Weighted clusters for the spin-1/2 J–Q model on an eight-coordinated hexagonal net, J = (1, 0.3), Q = 0.5

Spins 1/2 sit on an infinite eight-coordinated hexagonal net. Its 3D cell has three sites (A1 to A3), and A2(1,0,0) is A2 shifted by (1,0,0) cells. Each cell's twelve bonds form two symmetry classes:
class 1, J₁ = 1: A1–A2, A1–A2(1,0,0), A1–A3, A1–A3(0,−1,0), A2–A3, A2–A3(−1,−1,0) (making sheets)
class 2, J₂ = 0.3: A1–A2(1,1,1), A1–A2(1,1,−1), A1–A3(1,0,1), A1–A3(1,0,−1), A2–A3(0,−1,1), A2–A3(0,−1,−1) (making one-dimensional strands)
H = Σ J Sᵢ·Sⱼ − Q Σ R counts each bond once, with Q = 0.5 and ħ = 1. Each cell has a term R on the rings A1–A2(1,1,−1)–A3(1,0,0)–A2(1,1,1), A1–A2(1,1,1)–A1(0,0,2)–A3(1,0,1) and A1–A3(1,0,−1)–A2(1,1,0)–A3(1,0,1). On a ring 1–2–3–4, R = Π₁₂Π₃₄ + Π₁₄Π₂₃, with the singlet projector Πᵢⱼ = 1/4 − Sᵢ·Sⱼ. Bound the ground-state energy per site, e.

Bounds are rounded outwards (lower ones down, upper ones up), and a tiny safety margin can shift even round values. Unless stated otherwise, gaps and percentages come from the printed numbers.

Let c₁, c₂ be the means of ⟨S·S⟩ over each class and r that of ⟨R⟩ over the rings. Then e = 2c₁ + 0.6 c₂ − 0.5 r. One bond has S·S = −3/4, 1/4 at total spin 0, 1, with levels −0.75, 0.25 in class 1; −0.225, 0.075 in class 2. R lies between 0 and 3/2. Term by term, e ≥ −3 × 0.75 − 2 × 0.225 = −2.7000.

Any state bounds e from above. These repeat a unit along the given cell vectors, perhaps with commuting or disjoint gates on top, so that interval arithmetic can evaluate them on the infinite lattice.
optimized unit | repeated by | e ≤
twelve unentangled spins | (1,2,0) (1,0,1) (0,0,2) | −0.5977
one 12-site cluster | (1,2,0) (1,0,1) (0,0,2) | −0.6425
one 12-site cluster joined by three 4-site gates | (1,2,0) (1,0,1) (0,0,2) | −0.6626

For Anderson's cluster bound, spread one cell's total couplings, 6 for c₁, 1.8 for c₂ and −1.5 for r, over the matching terms in a cluster, to make an operator W. Averaged over its symmetry copies, ⟨W⟩ = 3e in the ground state, so e ≥ λ/3 for its lowest eigenvalue λ. The weights can be tuned, and other terms added with weights that cancel over equivalent places, since neither changes that average. These are six of 50 clusters tried with tuned weights, each the best trade-off of bound and simplicity in its size range, except V, picked as a weaker contrast:
I, a class-1 bond with five of its 13 neighbours: A1, A2, A1(−1,0,0), A3(−1,−1,0), A3(0,−1,0), A1(−1,−1,1), A1(−1,−1,−1)
II, a class-1 bond with seven of its 13 neighbours: A1, A2, A3, A3(0,−1,0), A1(−1,0,0), A1(−1,−1,1), A1(−1,−1,−1), A3(0,−1,1), A3(0,−1,−1)
III, A1 with its eight neighbours and two further sites: A1, A2, A3(0,−1,0), A3, A2(1,0,0), A3(1,0,0), A2(1,1,0), A3(1,0,1), A3(1,0,−1), A2(1,1,1), A2(1,1,−1)
IV, A1 with its eight neighbours and four further sites: A1, A2, A3(0,−1,0), A3, A2(1,0,0), A3(1,0,0), A2(1,1,0), A3(1,0,1), A3(1,0,−1), A2(1,1,1), A2(1,1,−1), A1(0,0,2), A1(0,0,−2)
V, a class-2 square with eight of its 23 neighbours and one further site: A1, A3(1,0,1), A2(1,1,0), A3(1,0,−1), A2(1,0,0), A1(1,1,0), A3(1,0,0), A3(0,−1,0), A3(1,1,0), A1(0,0,1), A1(0,0,−1), A2(1,1,1), A2(1,1,−1)
VI, A1 with its eight neighbours and seven further sites: A1, A3, A2(1,0,0), A3(1,0,0), A2(1,1,0), A1(1,1,0), A2, A3(0,−1,0), A3(1,0,1), A3(1,0,−1), A2(1,1,1), A2(1,1,−1), A1(0,0,2), A1(0,0,−2), A1(−1,−1,1), A1(−1,−1,−1)

The table has certified lower bounds on e, with the number of free weights in brackets. The gap is from a row's best bound to the best trial state's energy, relative to 0.6001, that state's depth below the infinite-temperature energy −0.0625.
cluster | sites | bonds by class | equal weights | tuned weights | added pair terms | added four-site terms | gap | seconds
I | 7 | 5+4 | −1.4501 | −1.2417 (5) | none free | −1.2416 (8) | 96% | <0.1
II | 9 | 5+6 | −1.3364 | −1.0233 (6) | −1.0017 (12) | −0.9895 (42) | 54% | 0.6
III | 11 | 8+8 | −1.2360 | −0.9524 (4) | −0.9421 (8) | −0.9353 (21) | 45% | 0.5
IV | 13 | 8+12 | −1.1934 | −0.9422 (6) | −0.9308 (13) | not run | 45% | 2
V | 13 | 8+12 | −1.0973 | −1.0008 (6) | −0.9854 (14) | not run | 54% | 1
VI | 16 | 10+16 | −1.2119 | −0.9401 (9) | −0.9132 (23) | not run | 42% | 30
On VI, tuned weights close 49% of the gap from −1.2119 and added pair terms 4.9%. The 11 sites of III beat the 13 of V by 0.0501.

Number the sites of IV from 1 to 13. Each row's terms share its weight evenly.
for | terms | equal weight | mean in a ground state of that W | tuned weight
c₁ | 1–2, 1–3 | 1.5 | 0.044 | 2.45
c₁ | 1–4, 1–5 | 1.5 | −0.096 | 2.45
c₁ | 2–4, 3–5 | 1.5 | −0.579 | 1.09
c₁ | 4–7, 5–6 | 1.5 | −0.351 | 0.01
c₂ | 1–8, 1–9, 1–10, 1–11 | 0.6 | −0.323 | 3.58
c₂ | 6–10, 6–11, 7–8, 7–9 | 0.6 | −0.345 | −0.89
c₂ | 8–12, 9–13, 10–12, 11–13 | 0.6 | −0.445 | −0.89
r | 1–9–7–8, 1–11–6–10 | −0.75 | 0.887 | −0.75
r | 1–10–12–8, 13–11–1–9 | −0.75 | 1.032 | −0.75
Equal weights let c₁ be −0.579 on 2–4 but 0.044 on the equivalent 1–2. Tuning gives these two terms the weights 0.55 and 1.2, and both means become −0.173 in a mixture of the tuned W's lowest states. For total Sᶻ = 3/2, 5/2, 7/2, 9/2, 11/2, W's lowest levels are −2.8275, −2.8275, −2.8275, −2.8268, −2.8268, and no other sector goes below the least of them. With these rounded weights, interval Cholesky factorization proves W ≥ −2.8276, so e ≥ −0.9426. The table's −0.9422 comes from a separate certificate, with the weights tuned to seven decimals.

That optimum still tells apart operators that the lattice makes equivalent. Added terms equalize the sets (a), (b) and (c) in turn, each the best of up to four tried, using five of the seven further free weights.
set | added terms | mean just before its turn | weight
(a) | S·S on 1–6, 1–7 | 0.207 | −0.747
(a) | S·S on 2–3 | 0.144 | 0.096
(a) | S·S on 6–7 | 0.228 | −0.015
(a) | S·S on 8–10, 9–11 | 0.237 | 0.666
(b) | S·S on 1–12, 1–13 | 0.212 | −0.568
(b) | S·S on 8–9, 10–11 | 0.242 | 0.568
(c) | S·S on 2–5, 3–4 | −0.134 | 0.105
(c) | S·S on 2–7, 3–6 | −0.207 | −0.105
The nine earlier weights are now 2.53, 2.525, 1.049, −0.104, 3.983, −1.11, −1.073, −0.746, −0.754. With this rounding, W ≥ −2.7928, so e ≥ −0.9310, a gain of 0.0116. With unrounded weights, the three steps bring 74.2%, 14.4% and 11.4% of the gain. The table's −0.9308 comes from a separate certificate, with all 13 free weights tuned to seven decimals.

The best lower bound is the table's entry for VI with added pair terms, whose certificate isn't printed. So −0.9132 ≤ e ≤ −0.6626, which is 0.0649 to 0.3155 below the unentangled state's −0.5977. Diagonalizing 18 sites with periods (1,1,−2) (1,0,2) (0,1,2) gives an uncertified −0.7055.
uncertified mean | optimum of cluster VI | best trial state | difference × coefficient in e
c₁ | −0.1703 | −0.1588 | 0.0230
c₂ | −0.3233 | −0.2148 | 0.0651
r | 0.7569 | 0.4323 | 0.1623
The last column adds up to 0.2504, which differs from cluster VI's gap of 0.2506 owing to rounding.

Retuning cluster IV, without added terms, at other values of Q gives these bounds, beside its uncertified means:
Q | e ≥ | c₁ | c₂ | r
−0.1 | −0.5580 | −0.24 | −0.21 | 0.40
0.1 | −0.6558 | −0.22 | −0.28 | 0.58
0.3 | −0.7878 | −0.18 | −0.32 | 0.75
0.7 | −1.1033 | −0.16 | −0.34 | 0.82
0.9 | −1.2690 | −0.15 | −0.34 | 0.84
1.3 | −1.6094 | −0.14 | −0.35 | 0.86
Used as a trial state at another Q, the original ground state has energy e + (−r)(Q − 0.5), which can't be below that row's bound. Since e ≤ −0.6626, Q = 1.3 gives r ≤ (−1.6094 + 0.6626)/(−0.8) ≤ 1.184 and Q = −0.1 gives r ≥ (−0.5580 + 0.6626)/0.6 ≥ 0.174.